Barta and Temple with polynomials for a Coulomb-plus-linear potential in a disc

(a) A particle in the unit disc, with ψ = 0 on the boundary, has H = −∇² + V with V = −1/r − 30r (ħ²/2m = 1). E₀ is its lowest energy with angular momentum ℓ = 1. Enclose E₀.
(b) As in (a), with V = −3/r − 30r.
(c) As in (a), with V = −6/r − 30r.

Bounds are rounded outwards (lower ones down, upper ones up), the second level without V is rounded down, and energy variances are rounded up. Gaps and percentages come from the rounded numbers as printed.

(a) Writing ψ = re^(iθ)f(r) makes f a radial function in 4 dimensions, with ∇²f = f″ + 3f′/r and weight r³.

If f > 0 inside, Barta's inequality gives E₀ ≥ inf U, where U = Hf/f.

For f = (1 − r)(1 + r/2) = 1 − r/2 − r²/2, Hf = 1/(2r) + 9/2 − 59r/2 + 15r² + 15r³, and
  r(1 − r)(2 + r)(U + 38/5) = 1 + 121r/5 − 333r²/5 + 112r³/5 + 30r⁴ = r(r − 2/3)²(312/5 + 30r) + (49/15)(r − 53/98)² + 131/2940 ≥ 0
so E₀ ≥ −38/5 = −7.6.

Without V the second level of this sector is j² > 49, with j the second zero of the Bessel function of order 1. As for hydrogen, −(1/20)∇² − 1/r ≥ −(1/3)²/(1/20) = −20/9, which leaves 19/20 of the kinetic energy. As
  V + 1/r + 30 = 30 − 30r = 30(1 − r) ≥ 0
H's second level is E₁ ≥ 931/20 − 20/9 − 30 > 14 = ρ. If E₁ ≥ ρ, then (H − E₀)(H − ρ) ≥ 0, so a state of mean energy η < ρ and variance σ² gives Temple's bounds η − σ²/(ρ − η) ≤ E₀ ≤ η.

For f = 1 − 2r² + r³, (H + 4)f = −1/r + 20 − 43r − 9r² + 64r³ − 30r⁴. Averaging over the normalized measure, ⟨rⁿ⟩ = 4/(n + 4). Then
  ‖f‖² = ⟨1 − 4r² + 2r³ + 4r⁴ − 4r⁵ + r⁶⟩ = 1 − 8/3 + 8/7 + 2 − 16/9 + 2/5 = 31/315
  (f, (H + 4)f) = ⟨−1/r + 20 − 41r − 50r² + 170r³ − 55r⁴ − 137r⁵ + 124r⁶ − 30r⁷⟩ = −4/3 + 20 − 164/5 − 100/3 + 680/7 − 55/2 − 548/9 + 248/5 − 120/11 = −151/6930
  ‖(H + 4)f‖² = ⟨1/r² − 40/r + 486 − 1702r + 1361r² + 3394r³ − 6623r⁴ + 1428r⁵ + 4636r⁶ − 3840r⁷ + 900r⁸⟩ = 2 − 160/3 + 486 − 6808/5 + 2722/3 + 13576/7 − 6623/2 + 1904/3 + 9272/5 − 15360/11 + 300 = 2383/2310
so η = −4 + (−151/6930)/(31/315) = −2879/682 and σ² = (2383/2310)/(31/315) − (151/682)² < 10.5. Thus E₀ ≥ −2879/682 − 10.5/(14 + 2879/682) > −4.80.

So −4.80 ≤ E₀ ≤ −4.22, a gap of 3.8% of the kinetic energy (15.2). Numerically (uncertified) E₀ ≈ −4.460. On the same scale the lower bounds −7.60 and −4.80 miss it by 21% and 2.2%, and the upper by 1.6%.

(b) For f = (1 − r)(1 − r/8) = 1 − 9r/8 + r²/8, Hf = 3/(8r) + 19/8 − 243r/8 + 135r²/4 − 15r³/4, and
  r(8 − r)(1 − r)(U + 57/5) = 3 + 551r/5 − 1728r²/5 + 1407r³/5 − 30r⁴ = r(r − 7/10)²(1197/5 − 30r) + (213/50)(r − 5/6)² + (1/24 − 3r/500) ≥ 0
so E₀ ≥ −57/5 = −11.4.

As for hydrogen, −(1/6)∇² − 3/r ≥ −1²/(1/6) = −6, which leaves 5/6 of the kinetic energy. As
  V + 3/r + 30 = 30 − 30r = 30(1 − r) ≥ 0
H's second level is E₁ ≥ 245/6 − 6 − 30 > 4 = ρ.

For f = 1 − 2r² + r³, (H + 8)f = −3/r + 24 − 39r − 19r² + 68r³ − 30r⁴. Averaging over the normalized measure, ⟨rⁿ⟩ = 4/(n + 4). Then
  ‖f‖² = ⟨1 − 4r² + 2r³ + 4r⁴ − 4r⁵ + r⁶⟩ = 1 − 8/3 + 8/7 + 2 − 16/9 + 2/5 = 31/315
  (f, (H + 8)f) = ⟨−3/r + 24 − 33r − 70r² + 170r³ − 31r⁴ − 155r⁵ + 128r⁶ − 30r⁷⟩ = −4 + 24 − 132/5 − 140/3 + 680/7 − 31/2 − 620/9 + 256/5 − 120/11 = −151/6930
  ‖(H + 8)f‖² = ⟨9/r² − 144/r + 810 − 1758r + 201r² + 4926r³ − 6383r⁴ − 244r⁵ + 5764r⁶ − 4080r⁷ + 900r⁸⟩ = 18 − 192 + 810 − 7032/5 + 134 + 19704/7 − 6383/2 − 976/9 + 11528/5 − 16320/11 + 300 = 3301/6930
so η = −8 + (−151/6930)/(31/315) = −5607/682 and σ² = (3301/6930)/(31/315) − (151/682)² < 4.8. Thus E₀ ≥ −5607/682 − 4.8/(4 + 5607/682) > −8.62.

So −8.62 ≤ E₀ ≤ −8.22, a gap of 2.7% of the kinetic energy (14.9). Numerically (uncertified) E₀ ≈ −8.281. On the same scale the lower bounds −11.40 and −8.62 miss it by 21% and 2.3%, and the upper by 0.41%.

(c) For f = (1 − r)(1 − r + r²) = 1 − 2r + 2r² − r³, Hf = −4 − 27r + 66r² − 60r³ + 30r⁴, and
  (1 − r)(1 − r + r²)(U + 55/3) = 43/3 − 191r/3 + 308r²/3 − 235r³/3 + 30r⁴ = (r − 1/2)²[30(r − 29/36)² + 2075/432] + (361/16)(r − 23/38)² ≥ 0
so E₀ ≥ −55/3 > −18.34.

As for hydrogen, −(1/3)∇² − 6/r ≥ −2²/(1/3) = −12, which leaves 2/3 of the kinetic energy. As
  V + 6/r + 30 = 30 − 30r = 30(1 − r) ≥ 0
H's second level is E₁ ≥ 98/3 − 12 − 30 > −10 = ρ.

For f = 1 − 3r/2 + r²/2, (H + 14)f = −3/(2r) + 19 − 54r + 52r² − 15r³. Averaging over the normalized measure, ⟨rⁿ⟩ = 4/(n + 4). Then
  ‖f‖² = ⟨1 − 3r + 13r²/4 − 3r³/2 + r⁴/4⟩ = 1 − 12/5 + 13/6 − 6/7 + 1/8 = 29/840
  (f, (H + 14)f) = ⟨−3/(2r) + 85/4 − 333r/4 + 285r²/2 − 120r³ + 97r⁴/2 − 15r⁵/2⟩ = −2 + 85/4 − 333/5 + 95 − 480/7 + 97/4 − 10/3 = −1/210
  ‖(H + 14)f‖² = ⟨9/(4r²) − 57/r + 523 − 2208r + 4937r² − 6186r³ + 4324r⁴ − 1560r⁵ + 225r⁶⟩ = 9/2 − 76 + 523 − 8832/5 + 9874/3 − 24744/7 + 2162 − 2080/3 + 90 = 17/70
so η = −14 + (−1/210)/(29/840) = −410/29 and σ² = (17/70)/(29/840) − (4/29)² = 5900/841. Thus E₀ ≥ −410/29 − (5900/841)/(−10 + 410/29) = −95/6 > −15.84.

So −15.84 ≤ E₀ ≤ −14.13, a gap of 12% of the kinetic energy (14.8). Numerically (uncertified) E₀ ≈ −14.308. On the same scale the lower bounds −18.34 and −15.84 miss it by 27% and 10%, and the upper by 1.2%.